Three proposed lower bounds for 8 electrons (6 up, 2 down) in a 3D trap

In the 3D continuum and in oscillator units, 8 electrons (6 up, 2 down) have H = Σ (pᵢ² + rᵢ²)/2 + Σ 12/rᵢⱼ, with 28 pairs. E is the lowest energy.
Test these claims.
(a) The ground state without repulsion, at 20, has a mean rᵢⱼ² of 37/7. By Jensen's inequality E ≥ 20 + 336/√(37/7).
(b) Use 1/r ≥ 3/(2·4.7) − r²/(2·4.7³) and Σ rᵢⱼ² ≤ 8Σ rᵢ², then fill the softened oscillator: E ≥ 20·√(1 − 96/4.7³) + 504/4.7.
(c) Use 1/r ≥ 3/(2·4.7) − r²/(2·4.7³). An antisymmetric state of 8 fermions needs 11 quanta, so E ≥ 3/2 + (43/2)·√(1 − 96/4.7³) + 504/4.7.

Final and intermediate bounds are rounded outwards (lower ones down, upper ones up) unless marked otherwise, with their coefficients rounded in the safe direction. Gaps come from the printed bounds.

1. A determinant. Fill the unit oscillator's orbitals, labelled by Cartesian quanta: (0,0,0) (1,0,0) (0,1,0) (0,0,1) (1,1,0) (1,0,1) for spin up; (0,0,0) (0,1,0) for spin down. The pair distribution follows from the form factors ⟨a|e^(ik·r)|b⟩, quoted without e^(−x/2), where x = k²/2. Each mode contributes the Laguerre polynomial Lₙ(y) on the diagonal, and the squared modulus (m!/n!)y^(n−m)[Lₘ^(n−m)(y)]² between m < n quanta, with y half the square of that component of k.
Averaged over directions, the square of the diagonal form factors' sum is 64 − 128x/3 + 28x²/3 − 76x³/105 + 8x⁴/315.
Exchange removes the sum of all squared moduli, 6 + 5x²/3 + 8x⁴/315 (spin up) and 2 + x²/5 (spin down).
Halving the rest, Σ⟨e^(ik·rᵢⱼ)⟩ = (28 − 64x/3 + 56x²/15 − 38x³/105)e^(−x). By Fourier transformation, xʲe^(−x) adds to ⟨rˢ⟩ the Gaussian's value times (−s/2)(1 − s/2)…(j − 1 − s/2).
In Σ⟨1/rᵢⱼ⟩ the powers of x count as 1, 1/2, 3/4, 15/8 times √(2/π), which gives (28 − 32/3 + 2.8 − 19/28)·√(2/π) ≤ 15.523.
No particle can lose a quantum, so the centre of mass is in its ground state, and the relative motion has the oscillator energy 8 + 21/2 = 37/2, half of it kinetic.

2. The upper bound. Stretching only the relative coordinates by t gives ⟨H⟩ ≤ 3/2 + 37/(4t²) + 37t²/4 + 186.28/t. At t = 2.2, E ≤ 132.9.

3. A bound that holds. 1/r is convex in r², so 1/r ≥ 3/(2d) − r²/(2d³) for any d > 0, which leaves a solvable oscillator. The sum of rᵢⱼ² is the particle number times the sum of squared distances from the centre of mass, so only the relative modes soften, to a frequency Ω. Here Ω² = 1 − 96/d³ and the constant is 504/d. Filling shells, the relative modes give at least (37/2)Ω. At and near the optimized d:
d = 4.7: Ω = √(1 − 96/4.7³) ≥ 0.2744 and E ≥ 3/2 + (37/2)·0.2744 + 504/4.7 ≥ 113.8
d = 5.8: Ω = √(1 − 96/5.8³) ≥ 0.7127 and E ≥ 3/2 + (37/2)·0.7127 + 504/5.8 ≥ 101.5

4. The claims.
(a) comes to 166.1 (rounded down), and is false: the trial state lies at least 33.2 below it. Jensen's inequality needs the mean rᵢⱼ² of the interacting state, which is free to expand.
(b) comes to 112.7 (rounded down), and is sound. It softens the centre of mass too, which step 3 avoids.
(c) comes to about 114.6, which the bounds here don't decide. The argument fails. The spatial function is antisymmetric only within the 6 up and the 2 down, which needs eight quanta.

Result: 113.8 ≤ E ≤ 132.9. Relative to the trial energy's rise above the free level, 132.9 − 20 = 112.9, the gaps are 16.9% (tangent) and 17.9% (claim (b)).